Model of an ion on sidebands of two modes with a Stark term and a Kerr term: seventh level of a sector

A doublet (σz = ±1, σ₊ = σ₋† = |↑⟩⟨↓|) couples to untruncated oscillators a and b. In units of a's quantum,
H = a†a + b†b + 2.5σz + 0.1σz a†a + 0.25a†²a² + 0.1(a²σ₊ + a†²σ₋) + 0.8(b†σ₊ + bσ₋).
Enclose the seventh-lowest eigenvalue E among the states that H connects to |0,0,↓⟩ (no quanta in a, none in b).

Bounds are rounded outwards (lower ones down, upper ones up). Gaps come from the printed numbers.

a²σ₊ annihilates |0,0,↓⟩, and b†σ₊ and a†²σ₋ alternately generate |0,0,↓⟩, |0,1,↑⟩, |2,1,↓⟩, |2,2,↑⟩, |4,2,↓⟩, …. In this chain d(n) = ⟨n|H|n⟩ and β(n) = ⟨n−1|H|n⟩², counting sites from 0.
|2j,j,↓⟩: d(2j) = 2j + j − 2.5 − 0.1(2j) + 0.25(2j)(2j−1) = j² + 2.3j − 2.5, β(2j) = 0.01(2j)(2j−1).
|2j,j+1,↑⟩: d(2j+1) = 2j + (j+1) + 2.5 + 0.1(2j) + 0.25(2j)(2j−1) = j² + 2.7j + 3.5, β(2j+1) = 0.64(j+1).
Thus d = −2.5, 3.5, 0.8, 7.2, 6.1, 12.9, 13.4, 20.6, … and β = 0, 0.64, 0.02, 1.28, 0.12, 1.92, 0.3, 2.56, ….

For any weight q > 0, a link can lower the energy by at most qψ(n)² + (β/q)ψ(n−1)², by a completed square. So H ≥ diag R, with R(n) = d(n) − q(n) − β(n+1)/q(n+1) and q(0) = 0. For the tail, q(2j) = 2j and q(2j+1) = 1.6(j+1) give
R(2j) = j² + 2.3j − 2.5 − 2j − 0.4 = j² + 0.3j − 2.9,
R(2j+1) = j² + 2.7j + 3.5 − 1.6(j+1) − 0.01(2j+1) = j² + 1.08j + 1.89.
Beyond site 9, R(n) ≥ R(10) = 23.6 ≥ x = 13.642, so there the pivots of H − x, eliminated inwards by p(n) = d(n) − x − β(n+1)/p(n+1), are at least q(n). From q(10) = 10, rounding down:
p(9): 16.658 − 0.9/10 → 16.568
p(8): 9.058 − 3.2/16.568 → 8.864
p(7): 6.958 − 0.56/8.864 → 6.894
p(6): −0.242 − 2.56/6.894 → −0.614
p(5): −0.742 + 0.3/0.614 → −0.254
p(4): −7.542 + 1.92/0.254 → 0.017
p(3): −6.442 − 0.12/0.017 → −13.501
p(2): −12.842 + 1.28/13.501 → −12.748
p(1): −10.142 + 0.02/12.748 → −10.141
p(0): −16.142 + 0.64/10.141 → −16.079
With six negative pivots, Sylvester's law of inertia allows at most six levels below x, so E ≥ 13.642.

Cutting the chain after site 9 can only raise each level (Ritz). At x = 13.644, rounding up:
p(9): 16.656 → 16.656
p(8): 9.056 − 3.2/16.656 → 8.864
p(7): 6.956 − 0.56/8.864 → 6.893
p(6): −0.244 − 2.56/6.893 → −0.615
p(5): −0.744 + 0.3/0.615 → −0.256
p(4): −7.544 + 1.92/0.256 → −0.044
p(3): −6.444 + 0.12/0.044 → −3.716
p(2): −12.844 + 1.28/3.716 → −12.499
p(1): −10.144 + 0.02/12.499 → −10.142
p(0): −16.144 + 0.64/10.142 → −16.08
Seven are negative, so E < 13.644.

Likewise, with more digits and enough sites to converge, for levels 1 to 8:
level | uncoupled | lower | upper
1 | −2.5 | −2.6050 | −2.6049
2 | 0.8 | 0.5989 | 0.5990
3 | 3.5 | 3.6110 | 3.6111
4 | 6.1 | 5.7590 | 5.7591
5 | 7.2 | 7.4621 | 7.4622
6 | 12.9 | 12.5867 | 12.5868
7 | 13.4 | 13.6432 | 13.6433
8 | 20.6 | 20.6328 | 20.6329
Levels 6 and 7 stay at least 1.05 apart.

Levels 6 to 8 have the mean spacing D ≈ 4.02. Each row is a separate certificate, whose pivots keep more digits than the worked ones.
last site kept | lower (pivots) | upper (chain cut there) | gap/D | time
6 | 13.63 | 13.84 | 0.052 | 4 ms
7 | 13.6431 | 13.6448 | 4.2e-4 | 4 ms
8 | 13.643234 | 13.643301 | 1.7e-5 | 3 ms
9 | 13.64326928 | 13.64326946 | 4.5e-8 | 4 ms
10 | 13.6432693725 | 13.6432693743 | 4.5e-10 | 5 ms

The uncertified eigenvector's largest weights are 53.4% on |4,3,↑⟩, 42.4% on |6,3,↓⟩ and 2.3% on |6,4,↑⟩, with ⟨a†a⟩ ≈ 4.90, ⟨b†b⟩ ≈ 3.00 and ⟨σz⟩ ≈ 0.115.